The third heavy-hole miniband of a GaAs/AlGaAs superlattice with eight layers in 18 nm

At zero in-plane momentum, a heavy hole's envelope u(z) has H = −(d/dz) p (d/dz) + V, with p = (38.1/m) meV nm² for a relative mass m. These model layers repeat without end:

layer | material | d (nm) | V (meV) | m
1 | Al0.3Ga0.7As | 0.8 | 150 | 0.38
2 | GaAs | 2.5 | 0 | 0.35
3 | Al0.3Ga0.7As | 1 | 150 | 0.38
4 | GaAs | 3 | 0 | 0.35
5 | Al0.2Ga0.8As | 1.2 | 100 | 0.37
6 | Al0.1Ga0.9As | 4 | 50 | 0.36
7 | Al0.3Ga0.7As | 1.5 | 150 | 0.38
8 | GaAs | 4 | 0 | 0.35

Enclose miniband 3 for all Bloch vectors, in meV.

All bounds are rounded outwards (lower ones down, upper ones up). Widths, gaps and percentages come from the printed bounds.

A free (Neumann) cut lets u jump, so it can only lower the levels. A hard (Dirichlet) one forces u = 0, and can only raise them. Neither leaves any dependence on the Bloch vector. Cutting all eight interfaces leaves boxes with levels V + p(jπ/d)², from j = 0 if free and j = 1 if hard. Here p ≈ 100.263, 108.86, 100.263, 108.86, 102.973, 105.83, 100.263, 108.86 and pπ²/d² ≈ 1546, 171.9, 989.6, 119.4, 705.8, 65.28, 439.8, 67.15. Rounded outwards, the free levels start 0, 0, 0, 50 and the hard ones 68, 116, 120, 172.

Cutting through the middles of layers 1, 3, 5 and 7 leaves four wells.

between layers | lowest free levels ≥ | lowest hard levels ≤
1 and 3 | 32.6, 162.6 | 93.8
3 and 5 | 26.0, 120.5 | 65.4, 261.5
5 and 7 | 64.0 | 87.9, 201.0
7 and 1 | 21.8, 93.8 | 42.2, 168.4

Sorted, these put miniband 3 in [32.6, 87.9] and miniband 4 above 64.0, which doesn't separate them.

Each level is certified by a count. A layer's solution with end values u and w gives ⟨H − E⟩ = a(u² + w²) − 2buw, where q = √(|E − V|/p), a = pq cot qd and b = pq/sin qd (hyperbolic if E < V). Adding these forms gives an exact Schur complement, a cyclic matrix in which neighbouring interfaces couple by −b (the last by +b if u is antiperiodic). So the levels below E number Σ ⌊qd/π⌋, over layers with E > V, plus that matrix's negative pivots (Wittrick–Williams).

By Floquet theory the bottom of miniband 3 is the third periodic level. At E = 59, with p and q unrounded in the later columns:

layer | E − V | q | qd | a | b
1 | −91 | 0.9527 | 0.762 | 148.71 | 113.97
2 | 59 | 0.7362 | 1.841 | −22.15 | 83.15
3 | −91 | 0.9527 | 0.953 | 128.91 | 86.56
4 | 59 | 0.7362 | 2.209 | −59.40 | 99.75
5 | −41 | 0.6310 | 0.757 | 101.62 | 78.13
6 | 9 | 0.2916 | 1.166 | 13.21 | 33.57
7 | −91 | 0.9527 | 1.429 | 107.15 | 48.55
8 | 59 | 0.7362 | 2.945 | −401.99 | 409.90

From the interface before layer 1, the diagonal is −253.28, 126.56, 106.76, 69.51, 42.22, 114.83, 120.36, −294.84 and the corner entry −409.90. These rounded entries have pivots −253, 178, 67.9, −40.9, 286, 93.5, 108, 1.9, of the same signs as the exact ones, so the count is 0 + 2 = 2 and the bottom is above 59.

The top of miniband 3 is the third antiperiodic level. At E = 60.8:

layer | E − V | q | qd | a | b
1 | −89.2 | 0.9432 | 0.755 | 148.259 | 114.181
2 | 60.8 | 0.7473 | 1.868 | −24.950 | 85.094
3 | −89.2 | 0.9432 | 0.943 | 128.370 | 86.807
4 | 60.8 | 0.7473 | 2.242 | −64.619 | 103.895
5 | −39.2 | 0.6170 | 0.740 | 100.946 | 78.445
6 | 10.8 | 0.3194 | 1.278 | 10.199 | 35.313
7 | −89.2 | 0.9432 | 1.415 | 106.436 | 48.838
8 | 60.8 | 0.7473 | 2.989 | −530.397 | 536.600

From the interface before layer 1, the diagonal is −382.138, 123.309, 103.420, 63.751, 36.327, 111.145, 116.635, −423.961 and the corner entry 536.600. These rounded entries have pivots −382, 157, 57.4, −67.5, 196, 79.8, 101, −0.64, of the same signs as the exact ones, so the count is 0 + 3 = 3 and the top is below 60.8.

Bisecting on the same count gives the levels for each choice of cut:

cut at | bottom ≥ | top ≤ | excess over the last row's width | time
every interface | 0 | 120 | 6836% | –
every barrier | 32.6 | 87.9 | 3097% | 0.3 s
middle of layer 1 only | 48.7 | 70.7 | 1172% | 63 ms on average
middle of layer 2 only | 58.1 | 76.4 | 958% | –
middle of layer 3 only | 47.5 | 68.0 | 1085% | –
middle of layer 4 only | 37.9 | 72.5 | 1900% | –
middle of layer 5 only | 58.67 | 66.89 | 375% | –
middle of layer 6 only | 58.82 | 61.14 | 34% | –
middle of layer 7 only | 58.75 | 61.66 | 68% | –
middle of layer 8 only | 37.8 | 76.3 | 2125% | –
no cut | 59.06 | 60.79 | – | 55 ms

The free cut in layer 3 loses about 12 at the bottom. Adding γu² just after it and subtracting γu² just before it changes nothing in the uncut crystal, but makes the bound 55.89 at γ = −75, 59.06 at γ = −150 and 52.50 at γ = −300 meV nm. These γ are chosen from the uncut crystal's edge state, as about half, once and twice its p(du/dz)/u ≈ −150 there.

With no cut, the bottom is also at most 59.07 and the top at least 60.78, so the width lies in [1.71, 1.73]. Miniband 2 ends in [37.39, 37.40], so the gap below lies in [21.66, 21.68]. Miniband 4 starts in [76.53, 76.54], so the gap above lies in [15.74, 15.76].